Order of two Bloch levels at Γ in a tetragonal lattice with space group P4bm

A particle in the infinite continuum has H = −∇² + V, with

V = −0.4 C₁ − 0.2 C₂ + 0.2 C₃
C₁ = cos z
C₂ = sin 2z
C₃ = sin 2x sin y cos z − sin x sin 2y cos z

The coordinates are the phases bᵢ·r of the cell's reciprocal basis, so ∇² = ∂x² + ∂y² + 0.75∂z², with energies in units of ħ²b₁²/2m. Reciprocal vectors G = (h, j, l) have integer entries, and |G|² = h² + j² + 0.75l².

At Bloch vector k = (0, 0, 0), sector A is even under (x, y, z) → (−y + π, −x + π, z), and odd under (−x + π, y + π, z). Sector B is odd under (−x + π, y + π, z) and (−y + π, −x + π, z). Bound their lowest levels, E_A and E_B, and Δ = E_B − E_A.

Bounds are rounded outwards (lower ones down, upper ones up). Percentages, and bounds on Δ for this V, come from the printed numbers.

Term by term V ≥ −(0.4×1 + 0.2×1 + 0.2×2) = −1, and subdividing the cell proves V ≥ v = −0.796.

Sector A has symmetrized waves of kinetic energy 1, 1.75, 1.75, …, of which 15 are needed.

function | kinetic energy t | mean square
f₁ = cos x − cos y | 1 | 1
f₂ = cos x cos z − cos y cos z | 1.75 | 1/2
f₃ = cos x sin z − cos y sin z | 1.75 | 1/2
f₄ = sin x sin y | 2 | 1/4
f₅ = sin x sin y cos z | 2.75 | 1/8
f₆ = cos x cos 2z − cos y cos 2z | 4 | 1/2
f₇ = cos x sin 2z − cos y sin 2z | 4 | 1/2
f₈ = sin x sin y cos 2z | 5 | 1/8
f₉ = cos x sin 3z − cos y sin 3z | 7.75 | 1/2
f₁₀ = sin 2x sin 2y | 8 | 1/4
f₁₁ = sin 2x sin 2y cos z | 8.75 | 1/8
f₁₂ = sin 3x sin y + sin x sin 3y | 10 | 1/2
f₁₃ = sin 3x sin y cos z + sin x sin 3y cos z | 10.75 | 1/4
f₁₄ = sin 2x sin 2y cos 2z | 11 | 1/8
f₁₅ = sin 3x sin y cos 2z + sin x sin 3y cos 2z | 13 | 1/4

C₁f₁ = f₂
C₂f₁ = f₇
C₃f₁ = f₅ − f₁₁ + (1/2) f₁₃
Vf₁ = −0.4 f₂ + 0.2 f₅ − 0.2 f₇ − 0.2 f₁₁ + 0.1 f₁₃
C₁f₂ = (1/2) f₁ + (1/2) f₆
C₂f₂ = (1/2) f₃ + (1/2) f₉
C₃f₂ = (1/2) f₄ + (1/2) f₈ − (1/2) f₁₀ + (1/4) f₁₂ − (1/2) f₁₄ + (1/4) f₁₅
Vf₂ = −0.2 f₁ − 0.1 f₃ + 0.1 f₄ − 0.2 f₆ + 0.1 f₈ − 0.1 f₉ − 0.1 f₁₀ + 0.05 f₁₂ − 0.1 f₁₄ + 0.05 f₁₅

So f₁ has energy θ = 1, and squared couplings (after normalization) w₂ = 0.4²/2 = 0.08, w₅ = 0.2²/8 = 0.005, w₇ = 0.2²/2 = 0.02, w₁₁ = 0.2²/8 = 0.005 and w₁₃ = 0.1²/4 = 0.0025. Orthogonal to f₁ and f₂, H ≥ t + v ≥ 1.75 − 0.796 = 0.954. So E = 0.873 is a lower bound if the Schur complement of H − E on f₁ and f₂ is nonnegative. Each other function lowers that by at most the product of its couplings over t + v − E, which leaves [[a, b], [b, c]], with
a = 0.127 − 0.005/1.081 − 0.02/2.331 − 0.005/7.081 − 0.0025/9.081 ≥ 0.1128
c = 0.4385 − 0.005/0.081 − 0.0025/0.331 − 0.02/2.331 − 0.00125/3.331 − 0.005/6.081 − 0.0025/6.331 − 0.00125/8.331 − 0.00125/9.331 − 0.000625/11.331 ≥ 0.3587
b = −0.2
As a > 0 and ac ≥ b², E_A ≥ 0.873. From above, f₁ + u f₂ has energy (1 − 0.4 u + 0.875 u²)/(1 + 0.5 u²), and u = 0.47 gives E_A ≤ 0.906.

Sector B starts at t = 1, 1.75, 1.75, …, of which nine are needed.

function | t | mean square
g₁ = cos x + cos y | 1 | 1
g₂ = cos x cos z + cos y cos z | 1.75 | 1/2
g₃ = cos x sin z + cos y sin z | 1.75 | 1/2
g₄ = cos x cos 2z + cos y cos 2z | 4 | 1/2
g₅ = cos x sin 2z + cos y sin 2z | 4 | 1/2
g₆ = cos x sin 3z + cos y sin 3z | 7.75 | 1/2
g₇ = sin 3x sin y − sin x sin 3y | 10 | 1/2
g₈ = sin 3x sin y cos z − sin x sin 3y cos z | 10.75 | 1/4
g₉ = sin 3x sin y cos 2z − sin x sin 3y cos 2z | 13 | 1/4

C₁g₁ = g₂
C₂g₁ = g₅
C₃g₁ = (1/2) g₈
Vg₁ = −0.4 g₂ − 0.2 g₅ + 0.1 g₈
C₁g₂ = (1/2) g₁ + (1/2) g₄
C₂g₂ = (1/2) g₃ + (1/2) g₆
C₃g₂ = (1/4) g₇ + (1/4) g₉
Vg₂ = −0.2 g₁ − 0.1 g₃ − 0.2 g₄ − 0.1 g₆ + 0.05 g₇ + 0.05 g₉

Here θ = 1, and w₂ = 0.4²/2 = 0.08, w₅ = 0.2²/2 = 0.02 and w₈ = 0.1²/4 = 0.0025. Keeping g₁ and g₂, with E = 0.879 below 1.75 − 0.796:
a = 0.121 − 0.02/2.325 − 0.0025/9.075 ≥ 0.1121
c = 0.4355 − 0.005/0.075 − 0.02/2.325 − 0.005/6.075 − 0.00125/8.325 − 0.000625/11.325 ≥ 0.3592
b = −0.2
As a > 0 and ac ≥ b², E_B ≥ 0.879. From above, g₁ + u g₂ has energy (1 − 0.4 u + 0.875 u²)/(1 + 0.5 u²), and u = 0.47 gives E_B ≤ 0.906.

So far −0.027 ≤ Δ ≤ 0.033, which leaves the order open. Now let P project on a sector's n functions of least kinetic energy, listed above or not. Ritz's upper bound ignores the rest. Schur's lower bound keeps the couplings to them, but lowers V to −0.796 among them. Aronszajn's lowers W = V + 0.796 ≥ 0 to WP(PWP)⁻¹PW, and also bounds the second level, which Temple's inequality needs.

sector | n | Ritz (upper) | Schur | Aronszajn | Temple | (upper − best lower)/splitting | time
A | 1 | 1.00 | 0.68 | 0.73 | no bound | 6113% | 4 ms
A | 3 | 0.905 | 0.886 | 0.887 | 0.777 | 408% | 4 ms
A | 8 | 0.8927 | 0.8911 | 0.8911 | 0.8791 | 36% | 6 ms
A | 18 | 0.89220 | 0.89118 | 0.89119 | 0.88218 | 23% | 6 ms
A | 41 | 0.8912638 | 0.8912620 | 0.8912620 | 0.8912326 | 0.041% | 9 ms
A | 94 | 0.89126212 | 0.89126209 | 0.89126209 | 0.89126171 | 0.00068% | 29 ms
B | 1 | 1.00 | 0.68 | 0.74 | no bound | 5887% | 4 ms
B | 3 | 0.905 | 0.892 | 0.893 | 0.867 | 272% | 4 ms
B | 8 | 0.89622 | 0.89562 | 0.89563 | 0.89052 | 13% | 5 ms
B | 18 | 0.895696 | 0.895677 | 0.895677 | 0.895441 | 0.43% | 6 ms
B | 40 | 0.89567900 | 0.89567895 | 0.89567895 | 0.89567792 | 0.0011% | 10 ms

Hence 0.00441683 ≤ Δ ≤ 0.00441691, and A is lower. The table's percentages take the splitting as 0.00441687. Among all the levels at this k (uncertified), E_B is band 7.

First-order perturbation theory gives Δ = 0, missing the splitting. Second order gives 1 − 0.08/0.75 − 0.005/1.75 − 0.02/3 − 0.005/7.75 − 0.0025/9.75 ≈ 0.8829 for A, which is provably too low, by about 189% of |Δ|. For B it gives 1 − 0.08/0.75 − 0.02/3 − 0.0025/9.75 ≈ 0.8864, which is provably too low, by about 210% of |Δ|.

With λV in place of V, the two unrounded second-order sums predict Δ ≈ 0.003502 λ².

λ | predicted | certified Δ
−1 | 0.00350 | [0.00441, 0.00442]
0.25 | 0.000219 | [0.000223, 0.000224]
0.5 | 0.000876 | [0.000947, 0.000948]
1 | 0.00350 | [0.00441, 0.00442]
2 | 0.0140 | [0.0221, 0.0222]
4 | 0.0560 | [0.100, 0.101]